Casimir bounds for Cu₄Fe₂ as a triangulated polyhedron with 6 vertices

Sites 1, 3, 5, 6 are Cu²⁺ (s = 1/2); sites 2, 4 are Fe³⁺ (s = 5/2). H = Σ J Sᵢ·Sⱼ over 12 bonds (model values, cm⁻¹):
J = 20 on 1–2, 2–3, 2–4, 2–6, 3–4, 4–5, 4–6
J = −10 on 1–3, 1–6, 3–5, 3–6, 5–6
Bound E₀, the lowest of its 576 energies, by splitting H into solvable pieces.

Bounds are rounded outwards (lower ones down, upper ones up). Gaps, the slack and its shares come from the printed numbers.

If H is a sum of pieces, E₀ is at least the sum of their lowest eigenvalues. S(A) sums the spins on the sites A, so S(A)² = Σ s(s+1) + 2Σ Sᵢ·Sⱼ. Two such spins of sizes a and b, coupled to c (written a ⊗ b → c), have S(A)·S(B) = [c(c+1) − a(a+1) − b(b+1)]/2. Images are under the 4 symmetries generated by (3 6) and (1 5)(2 4).

Minimizing each bond, E₀ ≥ −6×20×(1/2)×(5/2 + 1) − 5×10×(1/2)×(1/2) − 20×(5/2)×(5/2 + 1) = −397.5. That would need S₂·S(1,3,4,6) = −3×1.75 − 8.75 = −14, below its minimum −12.5.

A star is a site with some of its neighbours. A linear program shares the couplings among stars:
  10 S₂·S(1,3,4,6) ≥ −10×(5/2)×(4 + 1) = −125; likewise S₄·S(2,3,5,6)
  10 S₃·S(2,4) ≥ −10×(1/2)×(5 + 1) = −30; likewise S₆·S(2,4)
  10 S₁·S₂ ≥ −10×(1/2)×(5/2 + 1) = −17.5; likewise S₄·S₅
  −10 S₁·S₃ ≥ −10×(1/2)×(1/2) = −2.5; likewise S₁·S₆, S₃·S₅ and S₅·S₆
  −10 S₃·S₆ ≥ −10×(1/2)×(1/2) = −2.5
Pairs in several pieces get their full J: 2×10 = 20 on 1–2, 2–3, 2–4 (and pairs equivalent by symmetry). So E₀ ≥ −2×125 − 2×30 − 2×17.5 − 4×2.5 − 2.5 = −357.5. No weights do better: ⟨Sᵢ·Sⱼ⟩ = −1.75 on 1–2, 4–5; 0.25 on 1–3, 1–6, 3–5, 3–6, 5–6; −1.5 on 2–3, 2–6, 3–4, 4–6; −7.75 on 2–4 obeys all such inequalities at this energy. But it makes S(2,3,4,6)² = 19 + 2×(−4×1.5 − 7.75 + 0.25) = −8, below its minimum 0.

Adding triangles and tetrahedra:
  10 S(2,3,4,6)² ≥ 0
  20 S₁·S₂ ≥ −20×(1/2)×(5/2 + 1) = −35; likewise S₄·S₅
  −10 S₁·S₃ ≥ −10×(1/2)×(1/2) = −2.5; likewise S₁·S₆, S₃·S₅ and S₅·S₆
  −30 S₃·S₆ ≥ −30×(1/2)×(1/2) = −7.5
Pairs in several pieces get their full J: 20 − 30 = −10 on 3–6 (and pairs equivalent by symmetry). Subtract the squares' s(s+1) terms, 20×8.75 + 20×0.75 = 190. So E₀ ≥ −2×35 − 4×2.5 − 7.5 − 190 = −277.5. Bicliques such as S(3,6)·S(1,2,4,5) gain nothing.

S(A)², S(B)² and S(A)·S(B) commute, so mixed pieces are solvable too, bonded or not:
  16.25 S(2,4)·S(1,3,5,6) + 10 S(2,4)² + 6.25 S(1,3,5,6)² is least at 2 ⊗ 2 → 0: 16.25×(−6) + 10×6 + 6.25×6 = 0
  −10.7 S₁·S(3,4,5,6) + 1.325 S(3,4,5,6)² is least at 1/2 ⊗ 2 → 5/2: −10.7×1 + 1.325×6 = −2.75 [2 images]
  −5.55 S₁·S(3,4,6) + 0.55 S(3,4,6)² is least at 1/2 ⊗ 5/2 → 3: −5.55×1.25 + 0.55×8.75 = −2.125 [2 images]
  −8.9 S(1,5)·S(3,6) + 4.45 S(1,5)² − 15 S(3,6)² is least at 1 ⊗ 1 → 2: −8.9×1 + 4.45×2 − 15×2 = −30
  1.1 S₁·S₂ ≥ −1.1×(1/2)×(5/2 + 1) = −1.925; likewise S₄·S₅
Pairs in several pieces get their full J: 16.25 + 2.65 + 1.1 = 20 on 1–2, 2–3; 12.5 + 2.65 − 5.55 − 8.9 − 10.7 = −10 on 1–3; 16.25 − 5.55 − 10.7 = 0 on 1–4; 12.5 + 8.9 − 2×10.7 = 0 on 1–5; 12.5 + 2×2.65 + 2×1.1 − 30 = −10 on 3–6 (and pairs equivalent by symmetry). Subtract the squares' s(s+1) terms, 23.75×8.75 + 14.05×0.75 = 218.35. So E₀ ≥ −2×2.75 − 2×2.125 − 30 − 2×1.925 − 218.35 = −261.95.

Any state's mean energy bounds E₀ from above. A collinear state with 2, 5 down frustrates 3–4, 3–5, 4–6, 5–6 and gives −125 − 4×25 − 3×2.5 + 2×2.5 + 2×25 = −177.5. In a coupled state Sᵢ acts as gᵢS(A) (projection theorem), with g = 1 at first. Joining A to B adds the energy K times the product S(A)·S(B), where K = Σ J gᵢgⱼ over the bonds between them:
  Align S(3,6) to 1: g = 1/2, inner bonds −10×0.25 = −2.5.
  S₄ with S₅, 5/2 ⊗ 1/2 → 2: product (6 − 8.75 − 0.75)/2 = −1.75, K = 20, energy −35; g scales by (8.75 − 1.75)/6 = 7/6 and −1/6.
  S(3,6) with S(4,5), 1 ⊗ 2 → 2: product (6 − 2 − 6)/2 = −1, K = 2×20×(1/2)×(7/6) − 2×10×(−1/6)×(1/2) = 25, energy −25; g scales by (2 − 1)/6 = 1/6 and 5/6.
  S₂ with S(3,4,5,6), 5/2 ⊗ 2 → 1/2: product (0.75 − 8.75 − 6)/2 = −7, K = 2×20×(1/12) + 20×(35/36) = 205/9, energy −1435/9; g scales by (8.75 − 7)/0.75 = 7/3 and −4/3.
  S₁ with S(2…6), 1/2 ⊗ 1/2 → 0: product (0 − 0.75 − 0.75)/2 = −0.75, K = 20×(7/3) − 2×10×(−1/9) = 440/9, energy −110/3.
So E₀ ≤ −2.5 − 35 − 25 − 1435/9 − 110/3 = −4655/18, with S = 0.

method | certified E₀ | relative gap to −259.599
12 bonds | ≥ −397.50 | 53%
+ 82 stars | ≥ −357.50 | 38%
+ 13 triangles and tetrahedra | ≥ −277.50 | 6.9%
+ 27 bicliques | ≥ −277.50 | 6.9%
8 pieces as above | ≥ −261.95 | 0.91%
SDP, ⟨O†O⟩ ≥ 0 for O linear in the spins (7 moments, <0.1 s) | ≥ −327.90 | 26%
SDP, O quadratic (32 moments, <0.1 s) | ≥ −259.651 | 0.020%
collinear | ≤ −177.50 | 32%
coupled | ≤ −258.61 | 0.38%
diagonalization (blocks ≤ 16, <0.1 s) | −259.600 to −259.599 | 0

Uncertified ⟨Sᵢ·Sⱼ⟩, averaged over images, in the ground state (coupled state in brackets): −1.73 (−1.75) on 1–2, 0.11 (0.08) on 1–3, −0.61 (−0.58) on 2–3, −6.76 (−6.81) on 2–4, 0.25 (0.25) on 3–6. The last split's slack, −259.599 + 261.95 = 2.351, divides among its pieces by how far their means in that state (from unrounded correlations) exceed their minima:
piece | mean | minimum | share with images
−8.9 S(1,5)·S(3,6) + 4.45 S(1,5)² − 15 S(3,6)² | −28.71 | −30 | 55%
−10.7 S₁·S(3,4,5,6) + 1.325 S(3,4,5,6)² | −2.493 | −2.75 | 22%
−5.55 S₁·S(3,4,6) + 0.55 S(3,4,6)² | −1.873 | −2.125 | 21%
1.1 S₁·S₂ | −1.904 | −1.925 | 2%
16.25 S(2,4)·S(1,3,5,6) + 10 S(2,4)² + 6.25 S(1,3,5,6)² | 0 | 0 | 0%

Diagonalization finds S = 0 for the ground state. It puts other total spins, led by 1, above −246.34, so at least 13.259 cm⁻¹ higher.